Binary alloy on the compressed body-centred tetragonal lattice, with V₁, V₂, V₄, W₁ and W₂

The infinite compressed body-centred tetragonal lattice consists of the integer points (x, y, z) with all three coordinates even or all odd, with metric R² = 2x² + 2y² + z². Each site has an occupation n = 0 or 1, and H = Σ V nᵢnⱼ + Σ W nᵢnⱼnₖ, counting each pair once, with couplings labelled by symmetry class. A solute atom has n = 1, and a host atom n = 0. W₁ acts on every image of the triangle (0,0,0), (1,1,1), (0,0,2) (4 per site). W₂ acts on every image of the triangle (0,0,0), (2,0,0), (1,1,1) (8 per site).

class | R² | example | pairs per site
1 | 4 | (0,0,0) to (0,0,2) | 1
2 | 5 | (0,0,0) to (1,1,1) | 4
4 | 12 | (0,0,0) to (2,0,2) | 4

Bound the least energy per site E₀ at each concentration θ from 0 to 1, for (V₁, V₂, V₄, W₁, W₂) = (3, 2, 1, −1, 1), (10, 7, 5, −2, 3), (5, 2, 1, 2, 1) and (6, 5, 2, −1, 1).

With spatial averages θ = ⟨n⟩, P = ⟨nᵢnⱼ⟩ and T = ⟨nᵢnⱼnₖ⟩, the energy per site is E = V₁P₁ + 4V₂P₂ + 4V₄P₄ + 4W₁T₁ + 8W₂T₂. An inequality that holds in every state of a small cluster can be averaged over all the cluster's symmetry images. That makes it a linear constraint on these moments in any configuration, periodic or not. Below, a, b, c, … are the values on a cluster's sites, in order, and brackets give the classes of their pairs. Coexisting domains of two structures attain the chord between their points (θ, E). Kanamori's method proves a chord to be E₀ by writing E minus the chord as a sum of nonnegative terms.

For (3, 2, 1, −1, 1), E = 3P₁ + 8P₂ + 4P₄ − 4T₁ + 8T₂. A search of periodic cells suggests these structures, with moments (θ, P₁, P₂, P₄, T₁, T₂):
I: the pure host; (0, 0, 0, 0, 0, 0); E = 0
II: solute atoms only where z ≡ 0 mod 3 (3-site cell, space group I4/mmm); (1/3, 0, 0, 0, 0, 0); E = 0
III: solute atoms only where x − y ≡ 0 mod 4 (2-site cell, space group Cmmm); (1/2, 1/2, 1/4, 0, 1/4, 0); E = 5/2
IV: host atoms only where 3x + 3y + 2z ≡ 0, 4 mod 12 (6-site cell, space group Cmmm); (2/3, 1/2, 5/12, 1/3, 1/3, 1/6); E = 37/6
V: host atoms only at (0,0,0), with periods (0,0,2), (2,2,0), (2,−2,0) (4-site cell, space group P4/mmm); (3/4, 3/4, 1/2, 1/2, 1/2, 1/4); E = 33/4
VI: the pure solute; (1, 1, 1, 1, 1, 1); E = 19

On the tetrahedron a (1,1,−1), b (0,0,0), c (2,0,0), d (1,1,1) [ad in class 1; abc, bcd in T₂; abd, acd in T₁], ⟨abc(1−d) + 2ad(1−b)(1−c) + bcd(1−a)⟩ = 2P₁ − 4T₁ + 2T₂, so L₁ = P₁ − 2T₁ + T₂ ≥ 0.
Chord I–II is exact, as E = 2L₁ + P₁ + 8P₂ + 4P₄ + 6T₂ ≥ 0.
On the triangle a (0,0,0), b (1,1,1), c (2,0,2) [ab, bc in class 2; ac in 4], the integer N = a+b+c has ⟨N⟩ = 3θ and ⟨N²⟩ = 3θ + 4P₂ + 2P₄, so (N−1)(N−2) ≥ 0 gives L₂ = 1 − 3θ + 2P₂ + P₄ ≥ 0.
On a (0,0,0), b (2,0,0), c (1,−1,1), d (1,1,1), e (0,0,2), add these lines, whose means follow the arrows:
  −(c + d) − 2(b + e) → −6θ
  bc + bd + ce + de − (ac + ad) → 2P₂
  2be → 2P₄
  ace + ade → 2T₁
  2acd + abc + abd → 4T₂
Over 2⁵ states the least sum is −2, so L₃ = 1 − 3θ + P₂ + P₄ + T₁ + 2T₂ ≥ 0.
On the sites of L₃, add:
  −(c + d) − 2(a + e) → −6θ
  2ae → 2P₁
  2(ce + de) + ac + ad − (bc + bd) → 4P₂
  −2(ace + ade) → −4T₁
  2bcd + abc + abd → 4T₂
Over 2⁵ states the least sum is −2, so L₄ = 1 − 3θ + P₁ + 2P₂ − 2T₁ + 2T₂ ≥ 0.
Chord II–III is exact, as E − (15θ − 5) = 2L₁ + 2L₂ + 2L₃ + L₄ ≥ 0.
On the rhombus a (1,−1,−1), b (0,0,0), c (2,0,0), d (1,1,1) [ab, ac in 2; ad in 4; bcd in T₂], L₅ = ⟨abcd + b(1−a)(1−c)(1−d) + (1−a)(1−b)(1−d) + (1−a)(1−b)(1−c)⟩ = 2 − 5θ + 2P₂ + P₄ + T₂ ≥ 0.
On the octahedron a (0,0,0), b (2,0,0), c (1,−1,1), d (1,1,1), e (0,0,2), f (2,0,2), add:
  −2(a + b + e + f) → −8θ
  ae + bf → 2P₁
  af + be → 2P₄
  ab + ef − 2cd → 0, in a further class 3, with R² = 8
  acd + bcd + cde + cdf → 4T₂
Over 2⁶ states the least sum is −3, so L₆ = 3 − 8θ + 2P₁ + 2P₄ + 4T₂ ≥ 0.
Chord III–IV is exact, as E − (22θ − 17/2) = L₁ + L₄ + 3L₅ + (1/2)L₆ ≥ 0.
On (0,0,0), (2,0,0), (1,1,1) [ac, bc in class 2; abc in T₂], L₇ = ⟨c(1−a)(1−b)⟩ = θ − 2P₂ + T₂ ≥ 0.
On (0,0,0), (1,1,1), (0,0,2) [ac in 1; ab, bc in 2; abc in T₁], L₈ = ⟨(1−a)(1−b)(1−c)⟩ = 1 − 3θ + P₁ + 2P₂ − T₁ ≥ 0.
Chord IV–V is exact, as E − (25θ − 21/2) = (1/2)L₁ + (1/2)L₄ + 4L₅ + (5/2)L₇ + 2L₈ ≥ 0.
On (0,0,0), (2,0,2) [in class 4], L₉ = ⟨(1−a)(1−b)⟩ = 1 − 2θ + P₄ ≥ 0.
On (0,0,0), (1,1,1) [in class 2], L₁₀ = ⟨(1−a)(1−b)⟩ = 1 − 2θ + P₂ ≥ 0.
Chord V–VI is exact, as E − (43θ − 24) = L₁ + 7L₇ + 2L₈ + 4L₉ + 18L₁₀ ≥ 0.

The formation energies E − 19θ are −19/3 (II), −7 (III), −13/2 (IV) and −6 (V). A linear program at fixed θ also bounds E₀, starting from the range that the one-site moment leaves each term alone (Fréchet's inequalities). The table gives its bound at the θ of II, III, IV and V as larger clusters are admitted, and the worst gap there, relative to the 15/8 by which V beats a random arrangement with the same θ, which has E = 81/8.

θ | 1/3 | 1/2 | 2/3 | 3/4 | gap
each term alone (Fréchet) | −4/3 | −2 | 7/3 | 13/2 | 240%
plus L on ≤ 3 sites | −1/3 | 3/2 | 14/3 | 33/4 | 80%
plus L on ≤ 4 sites | 0 | 2 | 6 | 33/4 | 27%
plus L on ≤ 5 sites | 0 | 5/2 | 37/6 | 33/4 | 0
plus L on ≤ 6 sites | 0 | 5/2 | 37/6 | 33/4 | 0

For (10, 7, 5, −2, 3), E = 10P₁ + 28P₂ + 20P₄ − 8T₁ + 24T₂. The candidates are:
I: θ = 0, E = 0
II: θ = 1/3, E = 0
III: θ = 1/2, E = 10
IV: θ = 2/3, E = 74/3
V: θ = 3/4, E = 67/2
VII: host atoms only where 3x + 3y + 2z ≡ 0 mod 12 (6-site cell, space group Cmmm); (5/6, 2/3, 2/3, 2/3, 1/2, 1/2); E = 140/3
VI: θ = 1, E = 74

Chord I–II is exact, as E = 4L₁ + 6P₁ + 28P₂ + 20P₄ + 20T₂ ≥ 0.
On the sites of L₃, add:
  −2(a + b + e) → −6θ
  2ae → 2P₁
  ac + ad → 2P₂
  2be → 2P₄
  2ab − 2cd → 0, in class 3
  −(ace + ade) → −2T₁
  2(bcd + cde) − (abc + abd) → 2T₂
Over 2⁵ states the least sum is −2, so L₁₁ = 1 − 3θ + P₁ + P₂ + P₄ − T₁ + T₂ ≥ 0.
Chord II–III is exact, as E − (60θ − 20) = 5L₁ + 8L₂ + 7L₃ + 5L₁₁ ≥ 0.
On the sites of L₃, add:
  −(a + b + c + d) − 2e → −6θ
  ae → P₁
  ac + ad + ce + de → 4P₂
  be → P₄
  −(ace + ade) → −2T₁
  bcd → T₂
Over 2⁵ states the least sum is −2, so L₁₂ = 2 − 6θ + P₁ + 4P₂ + P₄ − 2T₁ + T₂ ≥ 0.
Chord III–IV is exact, as E − (88θ − 34) = L₁ + 8L₅ + 3L₆ + 3L₉ + 3L₁₂ ≥ 0.
On the sites of L₆, add:
  −3(a + b + e + f) → −12θ
  −4(ae + bf) → −8P₁
  −3(ac + ad + bc + bd + ce + cf + de + df) → −24P₂
  4(af + be) → 8P₄
  4(ace + ade + bcf + bdf) → 16T₁
  2(abc + abd + cef + def) + acd + bcd + cde + cdf → 12T₂
Over 2⁶ states the least sum is −12, so L₁₃ = 3 − 3θ − 2P₁ − 6P₂ + 2P₄ + 4T₁ + 3T₂ ≥ 0.
Chord IV–V is exact, as E − (106θ − 46) = 13L₅ + 8L₇ + 12L₈ + 5L₉ + L₁₃ ≥ 0.
Chord V–VII is exact, as E − (158θ − 85) = 21L₇ + 12L₈ + 18L₉ + 52L₁₀ + L₁₃ ≥ 0.
On (0,0,0), (0,0,2) [in class 1], L₁₄ = ⟨(1−a)(1−b)⟩ = 1 − 2θ + P₁ ≥ 0.
Chord VII–VI is exact, as E − (164θ − 90) = 24L₇ + 8L₈ + 20L₉ + 60L₁₀ + 2L₁₄ ≥ 0.
The formation energies E − 74θ are −74/3 (II), −27 (III), −74/3 (IV), −22 (V) and −15 (VII).

For (5, 2, 1, 2, 1), E = 5P₁ + 8P₂ + 4P₄ + 8T₁ + 8T₂. The candidates are:
I: θ = 0, E = 0
II: θ = 1/3, E = 0
VIII: solute atoms only where 3x + 3y + 2z ≡ 0, 2, 6 mod 12 (6-site cell, space group Amm2); (1/2, 1/6, 1/6, 1/6, 0, 1/12); E = 7/2
IX: host atoms only where z ≡ 0 mod 3 (3-site cell, space group I4/mmm); (2/3, 1/3, 1/3, 1/3, 0, 1/3); E = 25/3
X: host atoms only where x + y + z ≡ 0 mod 4 (4-site cell, space group I4/mmm); (3/4, 1/2, 1/2, 3/4, 1/4, 1/4); E = 27/2
VII: θ = 5/6, E = 58/3
VI: θ = 1, E = 33

Chord I–II is exact, as E = 5P₁ + 8P₂ + 4P₄ + 8T₁ + 8T₂ ≥ 0.
On the sites of L₆, add:
  −2(c + d) − 8(a + b + e + f) → −36θ
  4(ae + bf) → 8P₁
  ac + ad + bc + bd + ce + cf + de + df → 8P₂
  4(af + be) → 8P₄
  4(ab + ef) − 8cd → 0, in class 3
  6(acd + bcd + cde + cdf) → 24T₂
Over 2⁶ states the least sum is −12, so L₁₅ = 3 − 9θ + 2P₁ + 2P₂ + 2P₄ + 6T₂ ≥ 0.
On the sites of L₆, add:
  −(c + d) − 4(a + b + e + f) → −18θ
  2(ae + bf) → 4P₁
  ac + ad + bc + bd + ce + cf + de + df → 8P₂
  2(af + be) → 4P₄
  2(ab + ef) − 4cd → 0, in class 3
  −(ace + ade + bcf + bdf) → −4T₁
  2(acd + bcd + cde + cdf) − (abc + abd + cef + def) → 4T₂
Over 2⁶ states the least sum is −6, so L₁₆ = 3 − 9θ + 2P₁ + 4P₂ + 2P₄ − 2T₁ + 2T₂ ≥ 0.
Chord II–VIII is exact, as E − (21θ − 7) = L₈ + L₁₅ + L₁₆ + 11T₁ ≥ 0.
On a (1,1,−1), b (0,0,0), c (2,0,0), d (1,−1,1), e (1,1,1), f (0,0,2), g (2,0,2), add:
  −3(d + e + f + g) − 4(b + c) → −20θ
  bf + cg → 2P₁
  bd + be + cd + ce − (ab + ac) → 2P₂
  2(bg + cf) → 4P₄
  abe + ace + bdf + cdg → 4T₁
  2abc + bcd + bce + def + deg + dfg + efg → 8T₂
Over 2⁷ states the least sum is −8, so L₁₇ = 4 − 10θ + P₁ + P₂ + 2P₄ + 2T₁ + 4T₂ ≥ 0.
Chord VIII–IX is exact, as E − (29θ − 11) = 3L₈ + 2L₁₇ + 7T₁ ≥ 0.
On the tetrahedron a (0,0,0), b (2,0,0), c (1,1,1), d (0,0,2) [bd in class 4; abc in T₂; acd in T₁], L₁₈ = ⟨ab(1−c)(1−d) + acd(1−b) + b(1−a)(1−d)⟩ = θ − P₄ + T₁ − T₂ ≥ 0.
Chord IX–X is exact, as E − (62θ − 33) = 12L₈ + 8L₁₀ + 4L₁₃ + L₁₄ + 4L₁₈ ≥ 0.
Chord X–VII is exact, as E − (70θ − 39) = 2L₇ + 24L₁₀ + 2L₁₃ + 9L₁₄ ≥ 0.
On (0,0,0), (1,1,1), (0,0,2) [ab, bc in class 2; abc in T₁], L₁₉ = ⟨b(1−a)(1−c)⟩ = θ − 2P₂ + T₁ ≥ 0.
Chord VII–VI is exact, as E − (82θ − 49) = 8L₇ + 4L₉ + 40L₁₀ + 5L₁₄ + 8L₁₉ ≥ 0.
The formation energies E − 33θ are −11 (II), −13 (VIII), −41/3 (IX), −45/4 (X) and −49/6 (VII).

For (6, 5, 2, −1, 1), E = 6P₁ + 20P₂ + 8P₄ − 4T₁ + 8T₂. The candidates are:
I: θ = 0, E = 0
II: θ = 1/3, E = 0
VIII: θ = 1/2, E = 19/3
XI: host atoms only at (0,0,−2), (0,0,0), (1,1,1), (1,3,1), (0,0,4), (0,2,4), with periods (2,2,0), (2,−2,0), (1,1,7) (14-site cell, space group Cmmm); (4/7, 3/14, 2/7, 1/7, 1/14, 3/14); E = 67/7
IX: θ = 2/3, E = 14
V: θ = 3/4, E = 37/2
VII: θ = 5/6, E = 74/3
VI: θ = 1, E = 38

Chord I–II is exact, as E = 2L₁ + 4P₁ + 20P₂ + 8P₄ + 6T₂ ≥ 0.
On the sites of L₃, add:
  −2(a + b + c + d) − 4e → −12θ
  2ae → 2P₁
  2(ce + de) + ac + ad → 6P₂
  2be → 2P₄
  −(ace + ade) → −2T₁
  2bcd + abc + abd → 4T₂
Over 2⁵ states the least sum is −4, so L₂₀ = 2 − 6θ + P₁ + 3P₂ + P₄ − T₁ + 2T₂ ≥ 0.
Chord II–VIII is exact, as E − (38θ − 38/3) = (14/3)L₂ + (8/3)L₈ + L₁₅ + (1/3)L₁₆ + (2/3)L₂₀ ≥ 0.
On the sites of L₆, add:
  −4d − 5c − 9(a + b + e + f) → −45θ
  2(ae + bf) → 4P₁
  ac + bc + ce + cf → 4P₂
  5(af + be) → 10P₄
  2(ab + ef) − 4cd → 0, in class 3
  2(ade + bdf) + ace + bcf → 6T₁
  3(acd + bcd + cde + cdf) + 2(abd + def) + abc + cef → 18T₂
Over 2⁶ states the least sum is −18, so L₂₁ = 18 − 45θ + 4P₁ + 4P₂ + 10P₄ + 6T₁ + 18T₂ ≥ 0.
On the sites of L₁₇, add:
  −a − 3e − 4(b + c + f + g) − 5d → −25θ
  bf + cg → 2P₁
  2(bd + cd + df + dg) + be + ce + ef + eg → 12P₂
  2(bg + cf) + ad → 5P₄
  fg − de → 0, in class 3
  −(bdf + cdg) → −2T₁
  abc + bde + cde + def + deg − dfg → 4T₂
Over 2⁷ states the least sum is −9, so L₂₂ = 9 − 25θ + 2P₁ + 12P₂ + 5P₄ − 2T₁ + 4T₂ ≥ 0.
Chord VIII–XI is exact, as E − ((136/3)θ − 49/3) = (2/3)L₂ + (1/3)L₆ + (8/3)L₈ + (2/15)L₂₁ + (16/15)L₂₂ ≥ 0.
Chord XI–IX is exact, as E − ((93/2)θ − 17) = 3L₈ + (1/2)L₉ + (1/5)L₂₁ + (11/10)L₂₂ ≥ 0.
Chord IX–V is exact, as E − (54θ − 22) = 5L₅ + 8L₈ + L₉ + L₁₃ ≥ 0.
Chord V–VII is exact, as E − (74θ − 37) = 5L₇ + 8L₈ + 6L₉ + 20L₁₀ + L₁₃ ≥ 0.
Chord VII–VI is exact, as E − (80θ − 42) = 8L₇ + 4L₈ + 8L₉ + 28L₁₀ + 2L₁₄ ≥ 0.
The formation energies E − 38θ are −38/3 (II), −38/3 (VIII), −85/7 (XI), −34/3 (IX), −10 (V) and −7 (VII).

The searches whose results were kept took 2 s.